Raising a lower bound for paired electrons, a few operators at a time: 12 electrons in 8 orbitals of 1,2-dioxetane with its O3–O4 bond stretched to 1.60 Å

1,2-dioxetane (C₂H₄O₂, SMILES C1COO1, with its heavy atoms numbered from the left), with its O3–O4 bond stretched from 1.43 to 1.60 Å. Bond lengths in Å: C2–O3 1.44. We keep 12 electrons in 8 localized RHF/6-31G orbitals, and freeze the other 20. Filled in the mean field: 1 = σ(C2–O3), 2 = sp(O3), 3 = sp(O4), 4 = σ(O3–O4), 5 = p(O3), 6 = p(O4). Empty: 7 = σ*(O3–O4), 8 = σ*(C2–O3).

We keep only the states in which every orbital is empty or holds a pair (seniority zero), so that each orbital is a pseudospin. Let b_p remove the pair from orbital p, and n_p = b_p†b_p. Operators on different orbitals commute, b_p b_p = 0 and b_p b_p† = 1 − n_p. Then H = Σ ε_p n_p + Σ_(p<q) [V_pq n_p n_q + K_pq (b_p†b_q + b_q†b_p)], where ε is the energy of a pair, V the repulsion of two pairs and K the exchange integral. It is defined by these rounded values, in millihartree, and any others are zero.
ε1 = −11600, ε2 = −11987, ε3 = −10822, ε4 = −12015, ε5 = −11509, ε6 = −10219, ε7 = −11474, ε8 = −8499
V12 = 2242, V13 = 1077, V14 = 1892, V15 = 2467, V16 = 1178, V17 = 1951, V18 = 2323, V23 = 1103, V24 = 1994, V25 = 2741, V26 = 1141, V27 = 2097, V28 = 1940, V34 = 1994, V35 = 1141, V36 = 2741, V37 = 2097, V38 = 984, V45 = 2073, V46 = 2073, V47 = 2063, V48 = 1632, V56 = 1212, V57 = 2161, V58 = 2107, V67 = 2161, V68 = 1068, V78 = 1680
K12 = 31, K13 = 1, K14 = 28, K15 = 56, K17 = 27, K18 = 179, K23 = 1, K24 = 49, K25 = 124, K27 = 66, K28 = 43, K34 = 49, K36 = 124, K37 = 66, K45 = 25, K46 = 25, K47 = 231, K48 = 15, K56 = 1, K57 = 24, K58 = 24, K67 = 24, K78 = 16

E₀ is the lowest energy of this H for 6 pairs. Leaving out states can only raise the energy, so a lower bound for this H is not one for the whole active space. ⟨H⟩ is linear in the moments, the expectation values of normal-ordered products. As H is real, we can take the state to be real, so that a product and its adjoint have the same moment. Minimizing ⟨H⟩ over all values of the moments that meet a chosen set of necessary conditions is a semidefinite program, and gives a lower bound (the moment or sum-of-squares hierarchy, or bootstrap).

The conditions that we impose are:
- Products of occupations have the moments of some probability distribution over determinants with 6 pairs. Any other moment has the box bounds ±0.5.
- The square O†O has ⟨O†O⟩ ≥ 0 for every real combination O of the operators in a chosen basis, so that their moment matrix ⟨A†B⟩ is positive semidefinite. The basis can hold products of b, b† and n on up to two orbitals. The matrix has a block for each change in the number of pairs: b (with nb), b† (with nb†), b†b (with 1, n and nn), bb and b†b†. A moment enters the program when it first appears in H or in a condition, so a larger basis can bring new unknowns. So we test a candidate on the known part of its matrix, leaving out the operators whose products with it are new moments.

This H is small enough to diagonalize, so we do that first. To make a trial state, we take the main kets of the exact lowest state, and optimize and round their amplitudes. This trial state, which we don't normalize, gives an upper bound. Its kets list the orbitals that hold a pair.
ψ = 100|1 2 3 4 5 6⟩ − 22|1 2 3 5 6 7⟩ − 9|2 3 4 5 6 8⟩ − 3|1 2 4 5 6 7⟩ − 3|1 3 4 5 6 7⟩ − 2|1 2 3 4 5 7⟩ − 2|1 2 3 4 6 7⟩ − 2|1 3 4 5 6 8⟩ + 2|2 3 5 6 7 8⟩
Its energy is U ≈ −41154.965, and its correlation energy, counted from its first ket, is 72. The orbitals hold 1.98, 2.00, 2.00, 1.91, 2.00, 2.00, 0.10 and 0.02 electrons, each rounded separately. By the gap we mean U minus the lower bound, and by a gain or loss a rise or fall of the lower bound. We also use E₀ to judge our progress and decide when to stop.

We start with these operators in the basis:
Block b: b1, b2, b3, b4, b5, b6, b7, b8
The bound is then −41593.

At each step we look for single operators or small groups that would rule out the current minimizer, and shortlist them, mainly by cheap estimates that use ψ. We try each candidate by solving again, and keep the one that raises the bound most per operator. Those that we show or work through are picked afterwards: the winner, and a sample that favours large gains and violations. Choices are made before rounding, and ties or very near ties are broken arbitrarily. Gains, losses and computed bounds follow from the rounded gaps, so a very small gain or loss shows as zero. Moments, matrix entries, weights and other diagnostics are each rounded from unrounded values, so they can disagree in the last digits, or show as zero when small. Numbers are computed in floating point unless they are called proved. Proved bounds are rounded outwards, and the windows between them come from the printed numbers, as do percentages. By the minimizer we mean the optimal moments, taken near their analytic centre if they aren't unique.

The dual solution is a certificate: it writes ⟨H⟩ as the bound plus nonnegative terms, such as weighted squares. A term's slack is its value in ψ, so the slacks add up to the gap and show where the bound, or ψ, falls short. In a tight certificate, an operator's square can therefore have a large weight only if the operator nearly annihilates ψ. A certificate's split into squares isn't unique, so squares that we quote in different places can come from different splits.

Step 1. The gap is 438. We try 31 candidates, and show 12.
(a) The minimizer has ⟨b3†b6⟩ = −0.5 (0.00 in ψ; coefficient 248 in ⟨H⟩, counting every term with this moment), ⟨n3⟩ = 1, ⟨n6⟩ = 0.96 and ⟨n3n6⟩ = 0.96. For O = n3b6† + n6b3†,
⟨O†O⟩ = [⟨n3⟩ − ⟨n3n6⟩] + [⟨n6⟩ − ⟨n3n6⟩] + 2⟨b3†b6⟩ = 0.04 + 0.00 − 1.00 = −0.96, against less than 0.01 in ψ.
Adding n3b6† and n6b3† would constrain ⟨b3†b6⟩, whose box-bound term has slack 103. They gain 118.
(b) For O = b6 − 0.9 n3b6 + 0.4 b3,
⟨O†O⟩ = ⟨n6⟩ + 0.81⟨n3n6⟩ + 0.16⟨n3⟩ − 1.8⟨n3n6⟩ + 0.8⟨b3†b6⟩ = 0.96 + 0.78 + 0.16 − 1.73 − 0.40 = −0.23, against 0.17 in ψ.
Adding n3b6 would bring in 6 new moments. It gains 105.
(c) The minimizer has ⟨b1†b4⟩ = −0.46 (0.00 in ψ; coefficient 56 in ⟨H⟩), ⟨n1⟩ = 1, ⟨n4⟩ = 1 and ⟨n1n4⟩ = 1. For O = b1 − 0.9 n4b1 + 0.4 b4,
⟨O†O⟩ = ⟨n1⟩ + 0.81⟨n1n4⟩ + 0.16⟨n4⟩ − 1.8⟨n1n4⟩ + 0.8⟨b1†b4⟩ = 1.00 + 0.81 + 0.16 − 1.80 − 0.37 = −0.20, against 0.21 in ψ.
Adding n4b1 would bring in 6 new moments. It gains 2. The new minimizer satisfies this square mainly by moving ⟨b1†b4⟩ from −0.46 to −0.02.
Gains from other candidates: n3 and b3†b6 → 103; n1b6 → 2; n2b3 → 1; n2b5 → 91; n3b2 → 1; n4b3 → 25; n5b6 → 0; b3†, b4† and b6† → 166; b3† and n3b6† → 118.
We keep n3b6. To see why n3b6 and b6 go together, note that n3b6|1 2 3 4 5 6⟩ = b6|1 2 3 4 5 6⟩. So this ket of ψ is annihilated by n3b6 − b6. Its square averages to 0.001 in ψ, against 1.0 for n3b6 alone. The new certificate has n3b6 in the square of b6 − 0.99 n3b6 + 0.12 b3 + …, with weight 977.

Step 2. The gap is 333. We try 32 candidates, and show 9.
Terms with most slack, taking at most one from each block: 198(0.5 + ⟨b2†b5⟩) has 99; the square of b8 + 0.95 b7 + 0.76 b4 + 0.73 b1 + … with weight 64 has 91; 62(0.5 + ⟨b1†b5⟩) has 31.
(a) The minimizer has ⟨b2†b5⟩ = −0.5 (0.00 in ψ; coefficient 248 in ⟨H⟩), ⟨n2⟩ = 1, ⟨n5⟩ = 0.97 and ⟨n2n5⟩ = 0.97. For O = b5 − 0.9 n2b5 + 0.4 b2,
⟨O†O⟩ = ⟨n5⟩ + 0.81⟨n2n5⟩ + 0.16⟨n2⟩ − 1.8⟨n2n5⟩ + 0.8⟨b2†b5⟩ = 0.97 + 0.79 + 0.16 − 1.75 − 0.40 = −0.23, against 0.17 in ψ.
Adding n2b5 would bring in 7 new moments. It gains 92.
(b) The minimizer has ⟨b3†b4⟩ = −0.5 (0.01 in ψ; coefficient 98 in ⟨H⟩), ⟨b1†b4⟩ = −0.49 (0.00 in ψ; coefficient 56 in ⟨H⟩), ⟨b1†b3⟩ = −0.49 (0.00 in ψ; coefficient 2 in ⟨H⟩), ⟨n1⟩ = 1, ⟨n3⟩ = 0.99 and ⟨n4⟩ = 1. For O = b1† + b3† + b4†,
⟨O†O⟩ = [1 − ⟨n1⟩] + [1 − ⟨n3⟩] + [1 − ⟨n4⟩] + 2⟨b1†b3⟩ + 2⟨b1†b4⟩ + 2⟨b3†b4⟩ = 0.00 + 0.01 + 0.00 − 0.98 − 0.98 − 1.00 = −2.95, against 0.07 in ψ.
Adding b1†, b3† and b4† would constrain ⟨b3†b4⟩, whose box-bound term has slack 28. They gain 33.
(c) For O = b2†b5 + 0.4 n2,
⟨O†O⟩ = [⟨n5⟩ − ⟨n2n5⟩] + 0.16⟨n2⟩ + 0.8⟨b2†b5⟩ = 0.00 + 0.16 − 0.40 = −0.24, against 0.16 in ψ.
Adding n2 and b2†b5 would constrain ⟨b2†b5⟩, whose box-bound term has slack 99. They gain 90.
Gains from other candidates: n3b4, n4b6 and n6b4 → 45; n5b1 → 20; n6b5 → 2; b2† and n2b5† → 100; b5† and n5b2† → 100; n2b5† and n5b2† → 100.
We keep n2b5. Note that n2b5|1 2 3 4 5 6⟩ = b5|1 2 3 4 5 6⟩. So this ket of ψ is annihilated by n2b5 − b5. Its square averages to 0.001 in ψ, against 1.0 for n2b5 alone. The new certificate has n2b5 in the square of b5 − 0.98 n2b5 + 0.1 b2 + 0.03 b1 + …, with weight 1000.

Step 3. The gap is 240.7. We try 31 candidates, and show 13.
Terms with most slack: the square of b5 − 0.68 n2b5 + 0.61 b7 + 0.61 b8 + … with weight 171 has 89; 66(0.5 + ⟨n2b1†b5⟩) has 33.
(a) The minimizer has ⟨n2b1†b5⟩ = −0.5 (0.00 in ψ; coefficient 0 in ⟨H⟩), ⟨n1⟩ = 1, ⟨n2⟩ = 0.99, ⟨n1n2⟩ = 0.99 and ⟨n1n5⟩ = 0.98. For O = n2b1† + n1b5†,
⟨O†O⟩ = [⟨n2⟩ − ⟨n1n2⟩] + [⟨n1⟩ − ⟨n1n5⟩] + 2⟨n2b1†b5⟩ = 0.00 + 0.02 − 1.00 = −0.98, against 0.01 in ψ.
Adding n2b1† and n1b5† would constrain ⟨n2b1†b5⟩, whose box-bound term has slack 33. They gain 37.1.
(b) The minimizer has ⟨b5†b6⟩ = −0.5 (0.00 in ψ; coefficient 2 in ⟨H⟩), ⟨n5⟩ = 0.98, ⟨n6⟩ = 0.98 and ⟨n5n6⟩ = 0.98. For O = n5b6† + n6b5†,
⟨O†O⟩ = [⟨n5⟩ − ⟨n5n6⟩] + [⟨n6⟩ − ⟨n5n6⟩] + 2⟨b5†b6⟩ = 0.00 + 0.00 − 1.00 = −1.00, against less than 0.01 in ψ.
Adding n5b6† and n6b5† would constrain ⟨b5†b6⟩, whose box-bound term has slack 0. They gain 1.0. The new minimizer satisfies this square mainly by moving ⟨b5†b6⟩ from −0.5 to 0.
(c) The minimizer has ⟨n2n5⟩ = 0.97 and ⟨n1n2n5⟩ = 0.97. For O = n2b5 − 0.9 n1b5 + 0.4 b1,
⟨O†O⟩ = ⟨n2n5⟩ + 0.81⟨n1n5⟩ + 0.16⟨n1⟩ − 1.8⟨n1n2n5⟩ + 0.8⟨n2b1†b5⟩ = 0.97 + 0.79 + 0.16 − 1.75 − 0.40 = −0.23, against 0.18 in ψ.
Adding n1b5 would bring in 7 new moments. It gains 32.9.
Gains from other candidates: b1†b2 and b5†b2 → 37.1; n2b3 → 3.0; n4b2 → 14.1; n4b3 → 26.8; n5b4 → 5.5; n6b2 → 3.3; n6b3 → 12.5; n6b5 → 1.6; b3†, n3b4† and n3b6† → 60.1; n5b1† and n2b5† → 37.1.
We keep n1b5. Note that n1b5|1 2 3 4 5 6⟩ = b5|1 2 3 4 5 6⟩. So this ket of ψ is annihilated by n1b5 − b5. Its square averages to 0.008 in ψ, against 1.0 for n1b5 alone. The new certificate has n1b5 in the square of n1b5 − 0.78 b5 − 0.22 n2b5 − 0.05 b1, with weight 836.

Step 4. The gap is 207.8. We try 31 candidates, and show 9.
(a) The minimizer has ⟨b3†b4⟩ = −0.5 (0.01 in ψ; coefficient 98 in ⟨H⟩), ⟨n4⟩ = 1 and ⟨n3n4⟩ = 0.99. For O = b4† + n4b3†,
⟨O†O⟩ = [1 − ⟨n4⟩] + [⟨n4⟩ − ⟨n3n4⟩] + 2⟨b3†b4⟩ = 0.00 + 0.01 − 1.00 = −0.99, against 0.06 in ψ.
Adding b4† and n4b3† gains 29.5.
(b) The minimizer has ⟨n3⟩ = 0.99. For O = b3 − 0.9 n4b3 + 0.4 b4,
⟨O†O⟩ = ⟨n3⟩ + 0.81⟨n3n4⟩ + 0.16⟨n4⟩ − 1.8⟨n3n4⟩ + 0.8⟨b3†b4⟩ = 0.99 + 0.80 + 0.16 − 1.78 − 0.40 = −0.23, against 0.21 in ψ.
Adding n4b3 would bring in 8 new moments. It gains 27.2.
(c) The minimizer has ⟨b2†b4⟩ = −0.5 (0.01 in ψ; coefficient 98 in ⟨H⟩), ⟨b1†b2⟩ = −0.5 (0.00 in ψ; coefficient 62 in ⟨H⟩), ⟨b1†b4⟩ = −0.30 (0.00 in ψ; coefficient 56 in ⟨H⟩), ⟨n1⟩ = 1.00 and ⟨n2⟩ = 0.99. For O = b2† + 0.9 b1† + 0.9 b4†,
⟨O†O⟩ = [1 − ⟨n2⟩] + 0.81[1 − ⟨n1⟩] + 0.81[1 − ⟨n4⟩] + 1.8⟨b1†b2⟩ + 1.8⟨b2†b4⟩ + 1.62⟨b1†b4⟩ = 0.01 + 0.00 + 0.00 − 0.90 − 0.90 − 0.49 = −2.28, against 0.06 in ψ.
Adding b1†, b2† and b4† gains 57.3.
Gains from other candidates: b4†b3 and n4 → 26.4; n2b3 → 2.6; n2b4 → 14.6; n3b4 → 21.5; n4b5 → 8.9; n3b4† and n4b3† → 29.5.
We keep n4b3. Note that n4b3|1 2 3 4 5 6⟩ = b3|1 2 3 4 5 6⟩. So this ket of ψ is annihilated by n4b3 − b3. Its square averages to 0.046 in ψ, against 1.0 for n4b3 alone. The new certificate has n4b3 in the square of b3 − n4b3 + 0.1 b4 + 0.05 n3b6 + …, with weight 307.

If a square averages to −v at the minimizer, forcing it up to zero should raise the bound by about kv²/2, where k is its stiffness. A new operator often gains more than that, since it allows other squares too. One extra solve gives the stiffness of every square: 1/k = gᵀ(∇²Φ)⁻¹g, where g is the gradient of that average with respect to the independent moments, and Φ = −μ Σ log det is the interior-point solver's barrier, summed over the blocks and scalar inequalities, at the central path's point with μ = gap/200. These estimates can be a poor guide, so we leave them out at steps where box bounds account for much of the gap, and out of a step's table, or its set of worked examples, if that has an estimate far above the gap.

Step 5. The gap is 180.6. We try 31 candidates, and show 11.
(a) The minimizer has ⟨b4†b6⟩ = −0.5 (0.00 in ψ; coefficient 50 in ⟨H⟩), ⟨n2b4†b5⟩ = −0.5 (0.00 in ψ; coefficient 0 in ⟨H⟩), ⟨n2b5†b6⟩ = −0.45 (0.00 in ψ; coefficient 0 in ⟨H⟩), ⟨n2⟩ = 0.99, ⟨n4⟩ = 0.99, ⟨n6⟩ = 0.98 and ⟨n2n5⟩ = 0.97. For O = b4† + b6† + n2b5†,
⟨O†O⟩ = [1 − ⟨n4⟩] + [1 − ⟨n6⟩] + [⟨n2⟩ − ⟨n2n5⟩] + 2⟨b4†b6⟩ + 2⟨n2b4†b5⟩ + 2⟨n2b5†b6⟩ = 0.01 + 0.02 + 0.02 − 1.00 − 1.00 − 0.90 = −2.85, against 0.06 in ψ.
Adding b4†, b6† and n2b5† would give the enlarged matrix the lowest eigenvalue −0.95, whose eigenvector's square has stiffness 93, which suggests a gain of 42. They gain 26.3.
(b) The minimizer has ⟨b2†b4⟩ = −0.5 (0.01 in ψ; coefficient 98 in ⟨H⟩), ⟨b1†b2⟩ = −0.5 (0.00 in ψ; coefficient 62 in ⟨H⟩), ⟨b1†b4⟩ = −0.29 (0.00 in ψ; coefficient 56 in ⟨H⟩) and ⟨n1⟩ = 1.00. For O = b2† + 0.9 b1† + 0.9 b4†,
⟨O†O⟩ = [1 − ⟨n2⟩] + 0.81[1 − ⟨n1⟩] + 0.81[1 − ⟨n4⟩] + 1.8⟨b1†b2⟩ + 1.8⟨b2†b4⟩ + 1.62⟨b1†b4⟩ = 0.01 + 0.00 + 0.01 − 0.90 − 0.90 − 0.47 = −2.25, against 0.06 in ψ.
Adding b1†, b2† and b4† would give eigenvalue −0.86 and stiffness 700, so we expect 259, except that a gain can't exceed the gap. They gain 53.9.
Gains from other candidates: b4†b3 and b6†b3 → 17.3; n1b4 → 7.8; n2b3 → 1.6; n2b4 → 14.0; n3b2 → 2.0; n3b4 → 2.3; n4b2 → 15.3; n4b6 → 16.8; n6b2 → 2.6.
We keep b1†, b2† and b4†.

Step 6. The gap is 126.7. We try 30 candidates, and show 12.
Slack in each block or other part of the certificate, leaving out any that rounds to zero: box bounds 40, determinants 2, b 83, b† 2.
Terms with most slack: the square of b6 + 0.97 b7 − 0.93 n3b6 + 0.76 b5 + … with weight 285 has 29; 30(0.5 + ⟨b4†b5⟩) has 15.
(a) The minimizer has ⟨b4†b5⟩ = −0.5 (0.00 in ψ; coefficient 50 in ⟨H⟩), ⟨n4⟩ = 0.99 and ⟨n5⟩ = 0.94. For O = b4† + b5†,
⟨O†O⟩ = [1 − ⟨n4⟩] + [1 − ⟨n5⟩] + 2⟨b4†b5⟩ = 0.01 + 0.06 − 1.00 = −0.93, against 0.055 in ψ.
Adding b5† gains 33.7.
(b) The minimizer has ⟨n2b4†b5⟩ = −0.5 (0.00 in ψ; coefficient 0 in ⟨H⟩), ⟨n2⟩ = 0.98 and ⟨n2n5⟩ = 0.93. For O = b4† + n2b5†,
⟨O†O⟩ = [1 − ⟨n4⟩] + [⟨n2⟩ − ⟨n2n5⟩] + 2⟨n2b4†b5⟩ = 0.01 + 0.05 − 1.00 = −0.94, against 0.055 in ψ.
Adding n2b5† gains 30.5.
(c) The minimizer has ⟨n4b1†b3⟩ = 0.5 (0.00 in ψ; coefficient 0 in ⟨H⟩), ⟨n1⟩ = 1.00 and ⟨n3n4⟩ = 0.98. For O = b1† − n4b3†,
⟨O†O⟩ = [1 − ⟨n1⟩] + [⟨n4⟩ − ⟨n3n4⟩] − 2⟨n4b1†b3⟩ = 0.00 + 0.01 − 1.00 = −0.99, against 0.01 in ψ.
Adding n4b3† gains 6.7.
Gains from other candidates: n3, b4†b6 and n3n6 → 15.4; b4†b3 and b6†b3 → 15.4; n4b6 → 15.3; n4b7 → 6.9; b3† → 6.8; b7† → 12.9; n3b6† → 18.0; n4b5† → 16.6; n4b6† → 15.2.
We keep b5†.

Step 7. The gap is 93.0. We try 31 candidates, and show 8.
Slack by part: box bounds 23, determinants 1, b 58, b† 11.
The off-diagonal moments that lower the minimizer's energy most, relative to ψ, are ⟨b4†b7⟩ = −0.28 (−0.21 in ψ; coefficient 462 in ⟨H⟩), ⟨b1†b8⟩ = −0.18 (−0.09 in ψ; coefficient 358 in ⟨H⟩), ⟨b3†b6⟩ = −0.12 (0.00 in ψ; coefficient 248 in ⟨H⟩) and ⟨b4†b6⟩ = −0.5 (0.00 in ψ; coefficient 50 in ⟨H⟩).
add | lowest eigenvector of the enlarged matrix | eigenvalue −v | eigenvector's square in ψ | k | kv²/2 | gain
b4†b3, b6†b3 | 0.7 b4†b3 + 0.7 b6†b3 | −0.49 | 0.028 | 920 | 110 | 15.7
n4b6 | 0.7 n4b6 − 0.4 b6 − 0.4 n3b6 − 0.4 b4 + … | −0.16 | 0.18 | 2800 | 36 | 15.2
b6† | 0.7 b6† + 0.4 b4† + 0.4 b5† − 0.4 b2† + … | −0.85 | 0.011 | 33 | 12 | 18.3
b7† | 0.8 b4† + 0.4 b2† + 0.3 b7† + 0.2 b1† + … | −0.11 | 0.015 | 3000 | 18 | 25.5
n1b8† | b1† + 0.2 n1b8† + 0.06 b5† | −0.033 | 0.0080 | 16000 | 8.7 | 14.7
n2b7† | b2† + 0.2 n2b7† + 0.1 b5† | −0.024 | 0.016 | 12000 | 3.5 | 8.8
n3b6† | 0.7 n3b6† + 0.4 b4† − 0.4 b2† + 0.3 b5† + … | −0.88 | 0.010 | 31 | 12 | 18.8
n4b6† | 0.7 b4† + 0.7 n4b6† | −0.49 | 0.028 | 870 | 104 | 15.6
We keep b7†. Note that b4†|1 2 3 5 6 7⟩ = b7†|1 2 3 4 5 6⟩. These kets have amplitudes −22 and 100 in ψ, so they cancel in b4† + 0.22 b7†. Its square averages to 0.00002 in ψ, against 0.046 for b4† alone. The new certificate has b7† in the square of b4† + 0.59 b2† + 0.25 b7† + 0.18 b1† + …, with weight 393, and its cross terms with b7† supply 197 of the coefficient 462 of ⟨b4†b7⟩ in ⟨H⟩.

Step 8. The gap is 67.5. We try 31 candidates, and show 9.
Terms with most slack: the square of b6 − 0.93 n3b6 + 0.51 b7 + 0.42 b3 + … with weight 508 has 26; 29(0.5 + ⟨n3b4†b6⟩) has 15.
Off the diagonal, the energy is lowered most by ⟨b3†b6⟩ = −0.12 (0.00 in ψ; coefficient 248 in ⟨H⟩), ⟨b4†b6⟩ = −0.49 (0.00 in ψ; coefficient 50 in ⟨H⟩) and ⟨b1†b8⟩ = −0.14 (−0.09 in ψ; coefficient 358 in ⟨H⟩).
add | eigenvector | −v | in ψ | k | kv²/2 | gain
b4†b3, b6†b3 | 0.7 b6†b3 + 0.7 b4†b3 | −0.48 | 0.026 | 1300 | 150 | 16.1
b6†b4, n3n4, n3n6 | 0.7 b6†b4 + 0.5 n3n6 − 0.4 n3n4 | −0.37 | 0.040 | 2000 | 137 | 16.0
b6†b4, n3n6, n4n5 | 0.7 b6†b4 + 0.5 n3n6 − 0.4 n4n5 | −0.37 | 0.040 | 2000 | 137 | 16.1
n6b4 | 0.7 b4 − 0.6 n6b4 + 0.2 n3b6 + 0.1 b6 + … | −0.12 | 0.13 | 5500 | 40 | 13.1
n6b5 | 0.8 n6b5 − 0.3 b6 − 0.3 b5 − 0.3 n1b5 + … | −0.17 | 0.17 | 37 | 0.5 | 1.7
b6† | 0.7 b6† − 0.4 b2† − 0.3 b1† + 0.3 b4† + … | −1.0 | 0.01 | 13 | 6.5 | 17.5
n3b6† | 0.7 n3b6† − 0.4 b2† + 0.4 b4† − 0.3 b1† + … | −0.93 | 0.007 | 14 | 6.1 | 18.3
n4b6† | 0.7 n4b6† + 0.7 b4† | −0.47 | 0.026 | 1100 | 121 | 15.5
b3†b4†, b4†b7† | 0.7 b3†b4† − 0.7 b4†b7† | −0.042 | 0 | 12000 | 11 | 6.7
We keep n3b6†. The new certificate has n3b6† in the square of b4† + 0.24 b7† + 0.06 n3b6† + 0.03 b5† + …, with weight 339.

Step 9. The gap is 49.2. We try 29 candidates, and show 9.
Slack by part: box bounds 1.7, determinants 0.7, b 40.1, b† 6.7.
(a) The minimizer has ⟨b3†b5⟩ = 0.5 (0.00 in ψ; coefficient 0 in ⟨H⟩), ⟨n3⟩ = 0.99 and ⟨n5⟩ = 0.98. For O = b3† − b5†,
⟨O†O⟩ = [1 − ⟨n3⟩] + [1 − ⟨n5⟩] − 2⟨b3†b5⟩ = 0.01 + 0.02 − 1.00 = −0.97, against less than 0.01 in ψ.
Adding b3† would give eigenvalue −0.56 and stiffness 23, so we expect 3.6. It gains 35.5.
(b) The minimizer has ⟨n4b3†b5⟩ = 0.5 (0.00 in ψ; coefficient 0 in ⟨H⟩), ⟨n4⟩ = 0.95 and ⟨n3n4⟩ = 0.94. For O = b5† − n4b3†,
⟨O†O⟩ = [1 − ⟨n5⟩] + [⟨n4⟩ − ⟨n3n4⟩] − 2⟨n4b3†b5⟩ = 0.02 + 0.01 − 1.00 = −0.97, against less than 0.01 in ψ.
Adding n4b3† would give eigenvalue −0.57 and stiffness 23, so we expect 3.7. It gains 32.5.
Gains from other candidates: b3†b4 and b6†b4 → 13.4; n3b4 → 11.9; n5b3 → 1.4; n6b3 → 13.4; n6b3† → 12.9; n7b3† and n4b7† → 8.3; b3†b4† and b4†b7† → 8.5.
We keep b3†. The new certificate has b3† in the square of b3† + 0.2 n3b6† + 0.07 b4† + 0.07 b7† + …, with weight 610, and its cross terms with b3† supply all of the coefficient 248 of ⟨b3†b6⟩ in ⟨H⟩.

In tables, O combines the new operators, and perhaps some already in the basis, so that its square has a negative average at the minimizer.

Steps 10 and 11, showing only what we keep:
step | gap | add | O | ⟨O†O⟩ | in ψ | gain
10 | 13.71 | b8† | b1† + 0.1 b8† | −0.018 | 0.0001 | 11.20
11 | 2.505 | b6† | b6† + 0.6 b4† | −0.030 | 0.022 | 1.470

Step 12. The gap is 1.035. We try 39 candidates, and show 5.
Terms with most slack: the square of b1† − 0.55 b5† − 0.32 b4† + 0.25 b3† + … with weight 857 has 0.26; 167⟨n1n2n4n5n6n7⟩ has 0.14; 286⟨n1n3n4n5n6n8⟩ has 0.11.
Off the diagonal, the energy is lowered most by ⟨b5†b8⟩ = −0.014 (0.000 in ψ; coefficient 48 in ⟨H⟩), ⟨b1†b7⟩ = −0.011 (0.000 in ψ; coefficient 54 in ⟨H⟩), ⟨b3†b7⟩ = −0.0310 (−0.0283 in ψ; coefficient 132 in ⟨H⟩) and ⟨b4†b8⟩ = −0.007 (0.000 in ψ; coefficient 30 in ⟨H⟩).
Gains from some candidates: n2b8 → 0.013; n1b7† → 0.000; n8b2† → 0.013; n4b7† → 0.000; b3†b4† and b4†b7† → 0.000.
A larger group can help where its members can't. So when progress is slow, we may also add many of a block's operators at once, and repeatedly drop those that the certificate needs least. Of the groups along the way that are small enough for one step (never over 14) and keep over 15% of the gain that the pruning starts with, we take the one that gains most per operator. Blocks that lack fewer than four operators are left out. A dash means that the operators added gain too little to be worth pruning, or that pruning left no such group. In blocks b†b, b and b† the pruning starts from only 40 of the missing operators.
block | missing operators | gain from all | group left by pruning | its gain | per operator
b†b | 93 | 0.466 | b1†b3, b3†b1, b3†b5, b5†b3, b5†b6, b6†b3, b6†b5 | 0.027 | 0.0039
b | 52 | 0.458 | n2b8, n3b1, n3b8 | 0.078 | 0.026
b† | 55 | 0.465 | n1b2†, n1b3†, n1b4†, n1b6†, n1b7†, n8b2† | 0.252 | 0.042
bb | 28 | 0.000 | – | – | –
b†b† | 28 | 0.003 | – | – | –
We keep n1b2†, n1b3†, n1b4†, n1b6†, n1b7† and n8b2†.

With 19 operators added, the bound is −41155.748 and the gap is 0.783. We stop here, because little is left to gain in this way.

Gains from completing one block: b†b → 0.214; b → 0.211; b† → 0.213; bb → 0.015; b†b† → 0.064.
Putting every allowed operator into the basis would leave a gap of 0.569.

To see which of the first 11 choices still matter, we take each out of the final basis in turn:
operators | gain when added | loss if removed now
n3b6 | 105 | 0.000
n2b5 | 92 | 0.000
n1b5 | 32.9 | 0.000
n4b3 | 27.2 | 0.000
b1†, b2†, b4† | 53.9 | 139.4
b5† | 33.7 | 49.5
b7† | 25.5 | 30.6
n3b6† | 18.3 | 0.000
b3† | 35.5 | 33.0
b8† | 11.20 | 11.26
b6† | 1.470 | 1.339

The sum-of-squares certificate for the conditions that we chose, rounded to rational numbers and verified in exact arithmetic, proves E₀ ≥ −41155.749. These are some of its main squares:
weight | operator | slack
6927 | b6† − 0.9 n3b6† − 0.38 n1b6† + 0.16 n1b3† + … | 0.001
3509 | n1b2† − 0.52 b2† − 0.1 b1† + 0.03 n8b2† + … | 0.03
3208 | n1b3† − 0.51 b3† + 0.21 n1b6† − 0.07 n3b6† + … | 0.01
2044 | n1b4† − 0.5 b4† + 0.22 n1b7† − 0.11 b7† + … | 0.04
1761 | b1† + 0.12 b2† + 0.09 b8† + 0.04 b4† + … | 0.21
190 | b8 + 0.09 b1 + 0.06 b7 + … | 0.07

With the trial state, we have proved −41155.749 ≤ E₀ ≤ −41154.965, a window of 0.784, or 1.1% of ψ's correlation energy. Our earlier diagonalization gave E₀ ≈ −41155.534, so the lower bound is off by 0.215 and the upper by 0.569.